A moment bootstrap for the extended Hubbard model of poly(1,3-cyclobutadienylene ethynylene)

An infinite chain of C6H2 units is modelled by one π orbital on each of the sites A, B, C, D, E, F (carbon). Each cell's bonds, with the far end's cell offset in brackets, are of three types:
  α: E–F, with t = 3
  β: A–B, A–D, B–C, C–D, with t = 2.4
  γ: C–E, F–A(1), with t = 2.2
Coordination numbers are 3 for A and C, and 2 for B, D, E and F.

  H = Σ_bonds [−t T_ij + V q_i q_j] + Σ_sites (U/2) q_i²,

with T_ij = Σ_σ (c†_iσ c_jσ + h.c.) and q_i = n_i − 1. Here V = 3 and U = 10. Energies are in eV. There is n = 1 electron per site, and e is the ground-state energy per site. Which families of operators raise the lower bound on e most?

Bounds on e are rounded outwards (lower ones down, upper ones up). Gaps and percentages come from the rounded bounds.

For any operators O_a, the matrix ⟨O_a† O_b⟩ is positive semidefinite. The expectation values (moments) of a ground state averaged over the symmetries of H, particle–hole included, obey this. So the least energy of all symmetric moments that do, and that have the given density, is a lower bound, which a sum of squares certifies. Sites are named by position, so B1 is site B of cell 1. The equations of motion
  [c↑(A1), H] = −2.2 c↑(F0) + 10(n↓(A1) − ½) c↑(A1) − 2.4 [c↑(B1) + c↑(D1)] + 3 [q(F0) + q(B1) + q(D1)] c↑(A1),
  [c↑(B0), H] = −2.4 [c↑(A0) + c↑(C0)] + 10(n↓(B0) − ½) c↑(B0) + 3 [q(A0) + q(C0)] c↑(B0),
  [c↑(E0), H] = −2.2 c↑(C0) + 10(n↓(E0) − ½) c↑(E0) − 3 c↑(F0) + 3 [q(C0) + q(F0)] c↑(E0)
suggest which O to try.

Positive density matrices on single bonds, kept throughout, give e ≥ −4.9661. At that optimum the amplitudes g = ⟨c†_i↑ c_j↑⟩ around site A have Σg² = 3 × 0.4957² ≈ 0.737, above Pauli's limit ⟨n↑⟩(1 − ⟨n↑⟩) = 0.500 × 0.500 ≈ 0.250. Operators are taken from windows: those of radius 0 to 6, counted in bonds, around the site A0 hold 1, 4, 6, 8, 11, 13 and 16 sites. Taking as O every c_i and c†_i in the largest window gives −2.8788. That optimum has Σg² = 2 × 0.238² + 0.305² ≈ 0.206. The site is empty, spin up, spin down or doubly occupied with probabilities 0.0524, 0.4476, 0.4476 and 0.0524, for which Cauchy–Schwarz allows 0.4476(√0.0524 + √0.0524)² ≈ 0.094, so no state has these moments. Adding b_iσ = (2n_i,−σ − 1)c_iσ gives −2.4720. With windows of radius 0, 1, 2, 3, 5 and 6 this bound is −4.9661, −3.0219, −2.5489, −2.5034, −2.4755 and −2.4720.

Upper bounds come from trial states. Uncorrelated sites, filled at random so as to minimize just the on-site terms, have energy 0. A Hartree–Fock state in a doubled cell (local spins up to 0.39, hardly any net spin) gives e ≤ −1.5682. Matrix-product states of bond dimension 16, 40 and 100 give e ≤ −1.7520, −1.7570 and −1.7573. A gap is the distance from a lower bound to −1.7573, relative to the energy 1.7573 gained over the uncorrelated sites.

Each round now tries every remaining family and keeps the best. One-site operators fill the window of radius 5, and the others that of radius 4, which has 11 bonds. Here a pair i, j is a bond; l is two bonds from i; ñ_i = n_i − 1; S is the spin. Adjoints and all spin components are included. The 4-site ρ is the density matrix of the sites B0 C0 E0 F0. A ground state also has ⟨[H, O]⟩ = 0, which is tried for number-conserving O of low degree whose equation needs no new moments. Trials above a size limit were skipped. Each entry is the rise of the rounded lower bound, in percent of the distance 0.7147 from −2.4720 to the upper bound, and 0 stands for anything under 0.05.
family | new moments at first | round 1 | round 2 | round 3 | round 4 | round 5 | round 6
{n_i, n_i², S_i, c†_i c_j} | 200 | 47.8 | 0.3 | 2.3 | 2.0 | 2.0 | not tried
{c_i c_i, c_i c_j} | 70 | 0 | 0 | 0 | 0 | 0 | 0
ñ_i c_j | 131 | 62.6 | kept | kept | kept | kept | kept
S_i c_j | 164 | 25.3 | 11.9 | kept | kept | kept | kept
c†_i c_j c_j | 129 | 3.4 | 7.0 | 4.7 | kept | kept | kept
S_i S_j | 61 | 0 | 0 | 0 | 0 | 0 | 0
ñ_i ñ_j | 26 | 0 | 0 | 0 | 0 | 0 | 0
ñ_i b_j | 131 | 29.0 | 4.9 | 4.7 | 3.0 | 1.6 | not tried
c†_i c_l | 108 | 0 | 0 | 0.3 | 0.3 | 0 | 0
S_i c_l | 201 | 4.9 | 10.6 | 4.4 | 3.9 | kept | kept
S_i S_l | 79 | 0 | 0 | 0 | 0 | 0 | 0
4-site ρ | 456 | 38.3 | 3.8 | 3.3 | 2.3 | 2.3 | kept
⟨[H, O]⟩ = 0 | 0 | no equations | 0.2 | 0.2 | 0.2 | 0.1 | 0.3
Once ñ_i c_j is in, the gain from S_i c_l grows from 4.9% to 10.6%. Once ñ_i c_j is in, the gain from c†_i c_j c_j grows from 3.4% to 7.0%. Most of what {n_i, n_i², S_i, c†_i c_j} offered in round 1 is also supplied by ñ_i c_j. Most of what 4-site ρ offered in round 1 is also supplied by ñ_i c_j.

In the ladder each row adds to those above it. The last columns are some uncertified means at one optimum. Sums and limits use their unrounded values.
added | moments | largest matrix | seconds for this solve alone | lower bound | gap | q_i² on A and C | q_i² on B and D | T_ij on β | q_i q_j on β | T_ij on γ | Σg² | its Cauchy–Schwarz limit
bonds only | 21 | 4 | <0.1 | −4.9661 | 183% | 0.434 | 0.434 | 1.983 | −0.434 | 1.983 | 0.737 | 0.246
c_i | 36 | 16 | <0.1 | −2.8788 | 64% | 0.105 | 0.105 | 0.950 | −0.105 | 1.222 | 0.206 | 0.094
b_i | 80 | 32 | <0.1 | −2.4720 | 41% | 0.314 | 0.314 | 0.953 | −0.314 | 0.948 | 0.170 | 0.215
ñ_i c_j | 211 | 54 | 0.2 | −2.0244 | 15% | 0.263 | 0.173 | 0.893 | −0.111 | 0.873 | 0.147 | 0.194
S_i c_j | 435 | 76 | 0.4 | −1.9397 | 10% | 0.292 | 0.211 | 0.884 | −0.142 | 0.841 | 0.142 | 0.207
c†_i c_j c_j | 686 | 98 | 0.9 | −1.9062 | 8.5% | 0.290 | 0.211 | 0.880 | −0.134 | 0.843 | 0.141 | 0.206
S_i c_l | 1122 | 122 | 3 | −1.8783 | 6.9% | 0.293 | 0.214 | 0.869 | −0.136 | 0.828 | 0.137 | 0.207
4-site ρ | 1493 | 122 | 6 | −1.8619 | 6.0% | 0.288 | 0.212 | 0.866 | −0.133 | 0.822 | 0.136 | 0.205
⟨[H, O]⟩ = 0 | 1493 | 122 | 6 | −1.8598 | 5.8% | 0.284 | 0.208 | 0.865 | −0.130 | 0.805 | 0.134 | 0.203
A spin with three neighbours has Σ_j S_i·S_j ≥ −1.25. In the row 'ñ_i c_j', site A holds a spin with probability 0.737, which allows −0.921, yet the sum is −1.078. The later rows respect this to 0.01 at that site.

From the bound −1.8598 after round 6, leaving out c_i costs 0.3906; b_i costs 0.2687; ñ_i c_j costs 0.2028; S_i c_j costs 0.0285; S_i c_l costs 0.0262; c†_i c_j c_j costs 0.0239; 4-site ρ costs 0.0178; ⟨[H, O]⟩ = 0 costs 0.0021.

The gap 0.1025 of the best bound splits among the terms of H by the difference of their uncertified means:
term | coefficient per site | mean in the bound | in the best trial state | part of the gap
q_i² on A and C | 5/3 | 0.28430 | 0.23883 | −0.0758
q_i² on B and D | 5/3 | 0.20796 | 0.17972 | −0.0471
q_i² on E and F | 5/3 | 0.29422 | 0.28203 | −0.0203
T_ij on α bonds | −0.5 | 1.44319 | 1.49118 | −0.0240
q_i q_j on α bonds | 0.5 | −0.20820 | −0.20296 | 0.0026
T_ij on β bonds | −1.6 | 0.86473 | 0.83945 | 0.0404
q_i q_j on β bonds | 2 | −0.13006 | −0.08036 | 0.0994
T_ij on γ bonds | −11/15 | 0.80525 | 0.68752 | 0.0863
q_i q_j on γ bonds | 1 | −0.11068 | −0.06991 | 0.0408
These approximate parts add up to 0.1023.

Result: −1.8598 ≤ e ≤ −1.7573 eV, a gap of 5.8%. The best mean-field energy found, −1.5682, is too high by 0.1891 to 0.2916.